CH₃⁸⁺ as an irregular planar cluster: a lower bound from the local energy of a combination of Slater functions

An electron moves around these fixed nuclei, with positions (x, y, z) in bohr:
  1: charge 6 at (−0.01, 0.01, 0)
  2: charge 1 at (−0.06, −0.72, 0)
  3: charge 1 at (0.83, −0.7, 0)
  4: charge 1 at (0.72, 0.05, 0)
E is the ground-state energy. In atomic units, without the constant repulsion between the nuclei, H = −∇²/2 + V, where V is the sum over the nuclei of −(charge)/(distance from the nucleus). Write Δ for ∇².
A variational calculation with many Gaussians gives E ≈ −21.662 (computed). The task is to prove a lower bound without a basis set.

Terms that are alike share a coefficient, and are written as sums:
  Σ is over all the nuclei
  Σ_A is over nucleus 1
  Σ_B is over nucleus 2
  Σ_C is over nucleus 3
  Σ_D is over nucleus 4
  Σ_K is over the pair (1, 2), 0.73 apart
  Σ_L is over the pair (1, 4), 0.73 apart
  Σ_M is over the pair (3, 4), 0.76 apart
  Σ_N is over the pair (2, 3), 0.89 apart
Inside a sum, a is the electron's distance from the first nucleus and b from the second. So |∇a| = 1 and Δa = 2/a, and c = ∇a·∇b is the cosine of the angle between the directions to the two nuclei. Also r² = x² + y² + z².

For a positive function P, which may have cusps but no kink across a surface, the local energy of φ = P is
  W = Hφ/φ = V − ΔP/(2P).
For any state ψ, integration by parts gives ⟨ψ|H − W|ψ⟩ = ∫|∇ψ − ψ∇φ/φ|²/2 ≥ 0, so E ≥ inf W (Barta's inequality). If P is a linear combination of fixed functions, W ≥ a given bound is one linear constraint on the coefficients for each point, so the best bound comes from linear programs, and needs no integrals. Only a few constraints are active. Adding a multiple of f to P changes W at the rate ((V − W)f − Δf/2)/P. The sum of these rates, weighted by the active constraints' Lagrange multipliers, is the rate at which the best bound starts to change, so it gives the coefficient's sign. The exception is an f that outgrows P far away, as a negative coefficient would then make P negative. Limits are for ε → 0⁺. Where W diverges, the constraint is that its leading coefficient is not negative, and the rates are those of that coefficient. The rates use the printed coefficients. Multipliers and optimized values are only computed. The multipliers add up to 1, apart from those where W diverges, and negligible ones are left out. “Proved” means that P > 0 and W ≥ the bound were verified for all configurations by interval arithmetic on boxes, with 1/r as a coordinate far away, and with each pole bounded through its coefficient. Proved bounds are rounded down, and the gaps and their percentages come from the bounds and E as printed.

Far away, W tends to −k²/2 if P falls off as exp(−kr), so the bound can only approach E if k ≤ √(−2E) ≈ 6.58. Start with equal orbitals on all the nuclei, P = Σ(exp(−6.1a)). At a nucleus, W has a pole with coefficient 6.1/P minus the charge. For one nucleus of each kind:
  nucleus 1: P ≈ 1.024, coefficient −0.043
  nucleus 2: P ≈ 1.017, coefficient 4.998
  nucleus 3: P ≈ 1.015, coefficient 5.010
  nucleus 4: P ≈ 1.023, coefficient 4.963
A negative pole leaves W unbounded below, so this gives no bound.

Each new term comes from a scan of simple ones, with exponents and constants sized from the variational calculation. Every candidate in turn is added, with all the coefficients roughly optimized, and is set aside if that fails or makes them very large. One of the rest is picked by how close its bound comes to the computed E, with a penalty for a long formula. The other candidates shown are sampled afterwards, favouring those that gain, but leaving out any that beat it or nearly tie. Pairs of the candidates shown are tried too, though some may be skipped. A pair is kept only if it looks clearly better than those tried that include the term picked and have no tiny coefficient. The search also tries dropping a term that it added earlier. These tries are reported only when they are adopted.

Round 1. About 160 candidates are tried for a term βf, including these:
  f = Σ_L(exp(−6.1a)/(0.5 + b)), Δf = Σ_L((−12.2/(a(0.5 + b)) + 37.21/(0.5 + b) − 2/(b(0.5 + b)²) + 12.2c/(0.5 + b)² + 2/(0.5 + b)³) exp(−6.1a)).
  f = Σ_D(exp(−6.1a)), Δf = Σ_D((37.21 − 12.2/a) exp(−6.1a)).
  f = Σ_K((a − b) exp(−6.1a)), Δf = Σ_K((2/a − 12.2(a − b)/a − 2/b + 12.2(c − 1) + 37.21(a − b)) exp(−6.1a)).
  f = Σ_A(a exp(−6.1a)), Δf = Σ_A((2/a − 24.4 + 37.21a) exp(−6.1a)). It outgrows P far away, so β ≥ 0.
With all the coefficients optimized again:
  f | best β | bound
  Σ_L(exp(−6.1a)/(0.5 + b)) | 2.0 | −25.0
  Σ_D(exp(−6.1a)) | −0.97 | −25.2
  Σ_K((a − b) exp(−6.1a)) | −0.043 | −26.1
  Σ_A(a exp(−6.1a)) | no bound
Keep Σ_L(exp(−6.1a)/(0.5 + b)), so that P = Σ(exp(−6.1a)) + β Σ_L(exp(−6.1a)/(0.5 + b)).
With β = 2, E ≥ −25.1 is proved, which leaves a gap of 3.4 to the computed E.
At the optimum, the active constraint is:
  (1) (−0.08, −0.28, 0), 0.30 from nucleus 1: multiplier 1

Round 2. About 160 candidates are tried for a term γf, including these:
  f = y exp(−10√(0.1 + r²)), Δf = (100r²y/(0.1 + r²) + 10r²y/((0.1 + r²)√(0.1 + r²)) − 50y/√(0.1 + r²)) exp(−10√(0.1 + r²)).
  f = Σ_C(a² exp(−10a)), Δf = Σ_C((6 − 60a + 100a²) exp(−10a)).
  f = Σ_N(ab exp(−3.05a − 3.05b)), Δf = Σ_N((2a/b + 2b/a − 6.1a(2 + c) − 6.1b(2 + c) + 2c + 18.605ab(1 + c)) exp(−3.05a − 3.05b)). It outgrows P far away, so γ ≥ 0.
  f = Σ_A(exp(−6.1a)), Δf = Σ_A((37.21 − 12.2/a) exp(−6.1a)).
With all the coefficients optimized again:
  f | rate at (1) | best γ | bound
  y exp(−10√(0.1 + r²)) | −0.24 | −4.6 | −24.0
  Σ_C(a² exp(−10a)) | −0.0021 | no gain (meaning under about 1% of what is left to gain)
  Σ_N(ab exp(−3.05a − 3.05b)) | 0.048 | 4.8 | −24.9
  Σ_A(exp(−6.1a)) | 0.79 | 18 | −23.9
Keep Σ_A(exp(−6.1a)), so that P = Σ(exp(−6.1a)) + β Σ_L(exp(−6.1a)/(0.5 + b)) + γ Σ_A(exp(−6.1a)).
With γ = 20 and β = 1, E ≥ −23.9 is proved, which leaves a gap of 2.2.
At the optimum, the active constraint is:
  (1) (0.37, −0.39, 0), 0.54 from nucleus 2: multiplier 1

Round 3. So far k = 6.1. Try other values in P = Σ(exp(−ka)) + β Σ_L(exp(−ka)/(0.5 + b)) + γ Σ_A(exp(−ka)), optimizing the coefficients for each:
  k = 4.7: no bound
  k = 5.2: no bound
  k = 5.7: no bound
  k = 6.1: −23.85
  k = 6.5: −25.65
So k stays at 6.1.

Round 4. About 160 candidates are tried for a term δf, including these:
  f = Σ_L(b exp(−6.1a)), Δf = Σ_L((2/b − 12.2b/a + 37.21b − 12.2c) exp(−6.1a)). It outgrows P far away, so δ ≥ 0.
  f = Σ_A(exp(−6.1a)/(0.5 + a)), Δf = Σ_A((−12.2/(a(0.5 + a)) + 37.21/(0.5 + a) − 2/(a(0.5 + a)²) + 12.2/(0.5 + a)² + 2/(0.5 + a)³) exp(−6.1a)).
  f = Σ_M(exp(−6.1b)/(0.5 + a)), Δf = Σ_M((−12.2/(b(0.5 + a)) + 37.21/(0.5 + a) − 2/(a(0.5 + a)²) + 12.2c/(0.5 + a)² + 2/(0.5 + a)³) exp(−6.1b)).
  f = exp(−10√(0.05 + r²)), Δf = (100r²/(0.05 + r²) + 10r²/((0.05 + r²)√(0.05 + r²)) − 30/√(0.05 + r²)) exp(−10√(0.05 + r²)).
  f = Σ_K((a − b)² exp(−3.05a − 3.05b)), Δf = Σ_K((4(a − b)/a − 6.1(a − b)²/a − 4(a − b)/b − 6.1(a − b)²/b + 4(1 − c) + 18.605(1 + c)(a − b)²) exp(−3.05a − 3.05b)).
  f = Σ_M(exp(−10a − 10b)), Δf = Σ_M((−20/a − 20/b + 200 + 200c) exp(−10a − 10b)).
  f = Σ_B(a³ exp(−6.1a)), Δf = Σ_B((12a − 48.8a² + 37.21a³) exp(−6.1a)). It outgrows P far away, so δ ≥ 0.
With all the coefficients optimized again:
  f | rate at (1) | best δ | bound
  Σ_L(b exp(−6.1a)) | −0.037 | no gain
  Σ_A(exp(−6.1a)/(0.5 + a)) | −0.19 | −0.47 | −23.76
  Σ_M(exp(−6.1b)/(0.5 + a)) | 0.0053 | no gain
  exp(−10√(0.05 + r²)) | −0.057 | −9.7 | −23.40
  Σ_K((a − b)² exp(−3.05a − 3.05b)) | −0.074 | −13 | −22.74
  Σ_M(exp(−10a − 10b)) | −0.0011 | −44 | −23.81
  Σ_B(a³ exp(−6.1a)) | 0.092 | 25 | −23.02
Keep Σ_K((a − b)² exp(−3.05a − 3.05b)), so that P = Σ(exp(−6.1a)) + β Σ_L(exp(−6.1a)/(0.5 + b)) + γ Σ_A(exp(−6.1a)) + δ Σ_K((a − b)² exp(−3.05a − 3.05b)).
With δ = −13, γ = 9 and β = 1.8, E ≥ −22.77 is proved, which leaves a gap of 1.1.
At the optimum, the active constraints are:
  (1) (0.42, −0.27, 0), 0.44 from nucleus 4: multiplier 0.54
  (2) (−0.07, −0.11, 0), 0.13 from nucleus 1: multiplier 0.45
  (3) (0.17, −0.69, 0), 0.23 from nucleus 2: multiplier 0.01

Round 5. About 160 candidates are tried for a term ηf, including these:
  f = Σ_L(exp(−4.88a − 1.22b)), Δf = Σ_L((−9.76/a − 2.44/b + 1.4884(17 + 8c)) exp(−4.88a − 1.22b)).
  f = Σ_L(ab exp(−5a − 5b)), Δf = Σ_L((2a/b + 2b/a − 10a(2 + c) − 10b(2 + c) + 2c + 50ab(1 + c)) exp(−5a − 5b)).
  f = Σ_K(exp(−1.22a − 4.88b)), Δf = Σ_K((−2.44/a − 9.76/b + 1.4884(17 + 8c)) exp(−1.22a − 4.88b)).
  f = Σ_N(exp(−6.1a)/(0.5 + b)), Δf = Σ_N((−12.2/(a(0.5 + b)) + 37.21/(0.5 + b) − 2/(b(0.5 + b)²) + 12.2c/(0.5 + b)² + 2/(0.5 + b)³) exp(−6.1a)).
  f = Σ_M(exp(−3.05a − 3.05b)), Δf = Σ_M((−6.1/a − 6.1/b + 18.605(1 + c)) exp(−3.05a − 3.05b)).
  f = Σ_B(exp(−6.1a)), Δf = Σ_B((37.21 − 12.2/a) exp(−6.1a)).
With all the coefficients optimized again:
  f | rates at (1), (2), (3) | weighted sum | best η | bound
  Σ_L(exp(−4.88a − 1.22b)) | 0.48, −0.17, −0.032 | 0.18 | 4.6 | −22.41
  Σ_L(ab exp(−5a − 5b)) | 0.047, −0.0032, −0.0037 | 0.024 | 40 | −22.46
  Σ_K(exp(−1.22a − 4.88b)) | 0.045, −0.15, 9.8 | 0.055 | 0.81 | −22.72
  Σ_N(exp(−6.1a)/(0.5 + b)) | −0.079, −0.12, 19 | 0.093 | no gain
  Σ_M(exp(−3.05a − 3.05b)) | 0.61, −0.024, 0.025 | 0.32 | 2.6 | −22.60
  Σ_B(exp(−6.1a)) | −0.108, −0.175, 16.0 | 0.023 | no gain
Keep Σ_L(exp(−4.88a − 1.22b)), so that P = Σ(exp(−6.1a)) + β Σ_L(exp(−6.1a)/(0.5 + b)) + γ Σ_A(exp(−6.1a)) + δ Σ_K((a − b)² exp(−3.05a − 3.05b)) + η Σ_L(exp(−4.88a − 1.22b)).
With η = 4.6, δ = −10.8, γ = 22 and β = −2, E ≥ −22.43 is proved, which leaves a gap of 0.77.
At the optimum, the active constraints are:
  (1) (0, −0.09, 0), 0.10 from nucleus 1: multiplier 0.52
  (2) (0.43, −0.36, 0), 0.50 from nucleus 4: multiplier 0.45
  (3) (0.22, −0.66, 0), 0.29 from nucleus 2: multiplier 0.03
  (4) (ε − 0.01, 0.01, 0), on nucleus 1: the coefficient of 1/ε in W, multiplier 1.3

Round 6. About 160 candidates are tried for a term ζf, including these:
  f = Σ_K(exp(−6.1a)/(0.5 + b)), Δf = Σ_K((−12.2/(a(0.5 + b)) + 37.21/(0.5 + b) − 2/(b(0.5 + b)²) + 12.2c/(0.5 + b)² + 2/(0.5 + b)³) exp(−6.1a)).
  f = Σ_M((a − b)² exp(−3.05a − 3.05b)), Δf = Σ_M((4(a − b)/a − 6.1(a − b)²/a − 4(a − b)/b − 6.1(a − b)²/b + 4(1 − c) + 18.605(1 + c)(a − b)²) exp(−3.05a − 3.05b)).
  f = Σ_N(exp(−6.1a)/(0.2 + b)), Δf = Σ_N((−12.2/(a(0.2 + b)) + 37.21/(0.2 + b) − 2/(b(0.2 + b)²) + 12.2c/(0.2 + b)² + 2/(0.2 + b)³) exp(−6.1a)).
  f = Σ_M(exp(−6.1a)/(0.2 + b)), Δf = Σ_M((−12.2/(a(0.2 + b)) + 37.21/(0.2 + b) − 2/(b(0.2 + b)²) + 12.2c/(0.2 + b)² + 2/(0.2 + b)³) exp(−6.1a)).
  f = Σ_M((b − a) exp(−6.1b)), Δf = Σ_M((−2/a + 2/b − 12.2(b − a)/b + 12.2(c − 1) + 37.21(b − a)) exp(−6.1b)).
  f = Σ_M(exp(−3.05a − 3.05b)/(a + b)), Δf = Σ_M((−6.1/(a(a + b)) − 6.1/(b(a + b)) + 18.605(1 + c)/(a + b) − 2/(a(a + b)²) − 2/(b(a + b)²) + 12.2(1 + c)/(a + b)² + 4(1 + c)/(a + b)³) exp(−3.05a − 3.05b)).
  f = Σ_D(exp(−6.1a)).
With all the coefficients optimized again:
  f | rates at (1), (2), (3), (4) | weighted sum | best ζ | bound
  Σ_K(exp(−6.1a)/(0.5 + b)) | 0.26, −0.066, −0.017, 0.0036 | 0.11 | 1.9 | −22.24
  Σ_M((a − b)² exp(−3.05a − 3.05b)) | −0.0018, −0.11, −0.014, −0.00014 | −0.051 | −11 | −22.32
  Σ_N(exp(−6.1a)/(0.2 + b)) | −0.072, 0.020, 8.7, −0.0023 | 0.23 | 0.67 | −22.39
  Σ_M(exp(−6.1a)/(0.2 + b)) | −0.0093, 0.067, −0.19, −0.00035 | 0.019 | no gain
  Σ_M((b − a) exp(−6.1b)) | 0.015, 0.34, 0.027, 0.0011 | 0.16 | 0.98 | −22.34
  Σ_M(exp(−3.05a − 3.05b)/(a + b)) | −0.012, 0.31, −0.062, −0.00054 | 0.13 | 0.65 | −22.39
  Σ_D(exp(−6.1a)) | −0.047, −0.00068, −0.044, −0.0031 | −0.030 | −0.49 | −22.41
Keep Σ_K(exp(−6.1a)/(0.5 + b)), so that P = Σ(exp(−6.1a)) + β Σ_L(exp(−6.1a)/(0.5 + b)) + γ Σ_A(exp(−6.1a)) + δ Σ_K((a − b)² exp(−3.05a − 3.05b)) + η Σ_L(exp(−4.88a − 1.22b)) + ζ Σ_K(exp(−6.1a)/(0.5 + b)).
With ζ = 2, η = 2.7, δ = −12, γ = 10.8 and β = −0.4, E ≥ −22.25 is proved, which leaves a gap of 0.59.
At the optimum, the active constraints are:
  (1) (−0.06, 0, 0), 0.051 from nucleus 1: multiplier 0.38
  (2) (0.43, −0.29, 0), 0.45 from nucleus 4: multiplier 0.34
  (3) (0.36, −0.18, 0), 0.42 from nucleus 1: multiplier 0.25
  (4) (0.25, −0.72, 0), 0.31 from nucleus 2: multiplier 0.03

Round 7. The term Σ_L(exp(−6.1a)/(0.5 + b)) now adds little, as the others alone can reach −22.25.
Drop it, so that P = Σ(exp(−6.1a)) + γ Σ_A(exp(−6.1a)) + δ Σ_K((a − b)² exp(−3.05a − 3.05b)) + η Σ_L(exp(−4.88a − 1.22b)) + ζ Σ_K(exp(−6.1a)/(0.5 + b)).
With ζ = 2, η = 2.3, δ = −12 and γ = 9.6, E ≥ −22.26 is proved, which leaves a gap of 0.60.
At the optimum, the active constraints are:
  (1) (0.42, −0.28, 0), 0.45 from nucleus 4: multiplier 0.51
  (2) (−0.09, 0, 0), 0.081 from nucleus 1: multiplier 0.46
  (3) (0.24, −0.72, 0), 0.30 from nucleus 2: multiplier 0.03

Round 8. About 160 candidates are tried for a term βf, including these:
  f = Σ_A(a² exp(−10a)), Δf = Σ_A((6 − 60a + 100a²) exp(−10a)).
  f = Σ_M(ab exp(−3.05a − 3.05b)), Δf = Σ_M((2a/b + 2b/a − 6.1a(2 + c) − 6.1b(2 + c) + 2c + 18.605ab(1 + c)) exp(−3.05a − 3.05b)). It outgrows P far away, so β ≥ 0.
  f = y² exp(−10√(0.05 + r²)), Δf = (2 + 100r²y²/(0.05 + r²) + 10r²y²/((0.05 + r²)√(0.05 + r²)) − 70y²/√(0.05 + r²)) exp(−10√(0.05 + r²)).
  f = Σ_L((a − b) exp(−6.1a)), Δf = Σ_L((2/a − 12.2(a − b)/a − 2/b + 12.2(c − 1) + 37.21(a − b)) exp(−6.1a)).
  f = Σ_L(exp(−3.05a − 3.05b)), Δf = Σ_L((−6.1/a − 6.1/b + 18.605(1 + c)) exp(−3.05a − 3.05b)).
  f = Σ_M(exp(−4.88a − 1.22b)), Δf = Σ_M((−9.76/a − 2.44/b + 1.4884(17 + 8c)) exp(−4.88a − 1.22b)).
With all the coefficients optimized again:
  f | rates at (1), (2), (3) | weighted sum | best β | bound
  Σ_A(a² exp(−10a)) | 0.0039, −0.074, −0.0093 | −0.032 | −4.4 | −22.18
  Σ_M(ab exp(−3.05a − 3.05b)) | 0.18, −0.017, 0.26 | 0.092 | 18 | −22.05
  y² exp(−10√(0.05 + r²)) | 0.0028, −0.012, −0.0011 | −0.0041 | −14 | −22.20
  Σ_L((a − b) exp(−6.1a)) | 0.41, −0.97, 0.096 | −0.23 | −1.8 | −22.12
  Σ_L(exp(−3.05a − 3.05b)) | 0.72, −0.28, 0.0092 | 0.24 | 1.8 | −22.09
  Σ_M(exp(−4.88a − 1.22b)) | 0.18, −0.012, 0.15 | 0.091 | 1.5 | −22.21
Keep Σ_M(ab exp(−3.05a − 3.05b)), so that P = Σ(exp(−6.1a)) + γ Σ_A(exp(−6.1a)) + δ Σ_K((a − b)² exp(−3.05a − 3.05b)) + η Σ_L(exp(−4.88a − 1.22b)) + ζ Σ_K(exp(−6.1a)/(0.5 + b)) + β Σ_M(ab exp(−3.05a − 3.05b)).
With β = 20, ζ = 5, η = 6, δ = −11 and γ = 30, E ≥ −22.07 is proved, which leaves a gap of 0.41.

In all, P = Σ(exp(−6.1a)) + 30 Σ_A(exp(−6.1a)) − 11 Σ_K((a − b)² exp(−3.05a − 3.05b)) + 6 Σ_L(exp(−4.88a − 1.22b)) + 5 Σ_K(exp(−6.1a)/(0.5 + b)) + 20 Σ_M(ab exp(−3.05a − 3.05b))
gives E ≥ −22.07. The gap is 1.9% of the binding energy, −E.